The one-dimensional soft-Coulomb model of [Li–H–He]³⁺

Three electrons on a continuous line repel by w(r) = 1/√(r² + 1), in atomic units. Fixed nuclei of charges 3, 1 and 2 at x = −2.75, 1.25 and 2.75 attract each with v(x) = −3/√((x + 2.75)² + 1) − 1/√((x − 1.25)² + 1) − 2/√((x − 2.75)² + 1). E is the lowest quartet, and E′ the second quartet. Nuclear repulsion is not included.

Bounds, including those on v and orbital energies, are rounded outwards (lower ones down, upper ones up). Gaps come from the printed numbers.

Cutting the line at ±11 with Neumann conditions can only lower E, and v ≥ −0.588 outside. With one, two or three electrons out there, their repulsion dropped and the rest bounded as below, the energy is at least −5.467 − 0.588 = −6.055, −2.960 − 2 × 0.588 = −4.136 or −3 × 0.588 = −1.764. So a lower bound for |x| < 11 holds on the whole line, up to −6.055.

At the nuclei, v(−2.75) = −3 − 1/√17 − 2/√31.25 = −3.600, v(1.25) = −3/√17 − 1 − 2/√3.25 = −2.837 and v(2.75) = −3/√31.25 − 1/√3.25 − 2 = −3.091. Inside the cuts, orbitals 1 to 5 have energies of at least −2.960, −2.726, −2.188, −1.910, −1.516. Dropping w gives E ≥ −2.960 − 2.726 − 2.188 = −7.874.

A preliminary trial state gives E ≤ −6.91. Bazley's inequality w ≥ P[P(w + c)⁻¹P]⁻¹P − c holds for any projection P and shift c > 0. If P keeps the orbital products with energy under the cutoff −6.91 + 3c, all others stay at or above −6.91, and a finite matrix gives the bound. Projected singly, the pairs in the orbitals (1,2,3), even or odd under exchange, would trade means for harmonic means:
pair | number | ⟨w⟩ | 1/⟨1/(w + 0.02)⟩ − 0.02
(1,2) odd | 1 | 0.230 − 0.006 ≈ 0.224 | 0.210
(1,3) odd | 1 | 0.424 − 0.047 ≈ 0.377 | 0.305
(2,3) odd | 1 | 0.460 − 0.073 ≈ 0.387 | 0.319
First order is about −7.874 + 0.224 + 0.377 + 0.387 ≈ −6.886. The cutoff −6.85 keeps five quartets and gives −6.941. The best trial state's main configurations in the first eight orbitals have these uncertified weights.
orbitals | energy | in that matrix's lowest state | in the best trial state
(1,2,3) | −2.960 − 2.726 − 2.188 = −7.874 | 0.9805 | 0.9687
(1,3,4) | −2.960 − 2.188 − 1.910 = −7.058 | 0.0066 | 0.0088
(1,2,5) | −2.960 − 2.726 − 1.516 = −7.202 | 0.0080 | 0.0070
(2,3,4) | −2.726 − 2.188 − 1.910 = −6.824 | left out | 0.0048
(1,2,4) | −2.960 − 2.726 − 1.910 = −7.596 | 0.0049 | 0.0047
(1,3,5) | −2.960 − 2.188 − 1.516 = −6.664 | left out | 0.0016
(2,3,5) | −2.726 − 2.188 − 1.516 = −6.430 | left out | 0.0009
all others | – | under 0.0005 | 0.0035

Rayleigh–Ritz with walls at ±11 gives upper bounds, and gaps are relative to w's effect, 0.960.
c | cutoff | Neumann states | lower | upper | gap | time
0.02 | −6.85 | 5 | −6.941 | −6.899 | 4.4% | 30 ms
0.2 | −6.31 | 13 | −6.923 | −6.909 | 1.5% | 30 ms
0.5 | −5.41 | 42 | −6.9165 | −6.9132 | 0.34% | 30 ms
1 | −3.91 | 153 | −6.91474 | −6.91398 | 0.079% | 50 ms
1.5 | −2.41 | 370 | −6.91438 | −6.91412 | 0.027% | 80 ms
3 | 2.09 | 1561 | −6.914216 | −6.914193 | 0.0024% | 1.3 s
So −6.914216 ≤ E ≤ −6.914193. The trial state has ⟨Σw⟩ ≈ 0.931 and largest natural occupations 0.999, 0.998, 0.998, 0.002, with 1.29, 0.85 and 0.86 electrons nearest to x = −2.75, 1.25 and 2.75.

The same method encloses the other state.
state | bound without w (inside the cuts) | main orbitals and weight | lower | upper | minus E
second quartet | −7.596 | (1,2,4), 95% | −6.64669 | −6.64653 | [0.267503, 0.267686]

Moving the three nuclei gives:
spacings | nuclear repulsion | that plus E | E′ − E
3, 0.5 | 2w(0.5) + 3w(3) + 6w(3.5) = 4.3859 | [−3.30112, −3.30090] | [0.43405, 0.43444]
3.5, 1 | 2w(1) + 3w(3.5) + 6w(4.5) = 3.5400 | [−3.73745, −3.73731] | [0.35033, 0.35088]
4, 1.5 | 2w(1.5) + 3w(4) + 6w(5.5) = 2.9103199 | [−4.003897, −4.003873] | [0.267503, 0.267686]
4.5, 2 | 2w(2) + 3w(4.5) + 6w(6.5) = 2.4576 | [−4.14833, −4.14815] | [0.20641, 0.20696]
5.5, 3 | 2w(3) + 3w(5.5) + 6w(8.5) = 1.8702 | [−4.27439, −4.27415] | [0.14381, 0.14525]
The total falls at each step outwards.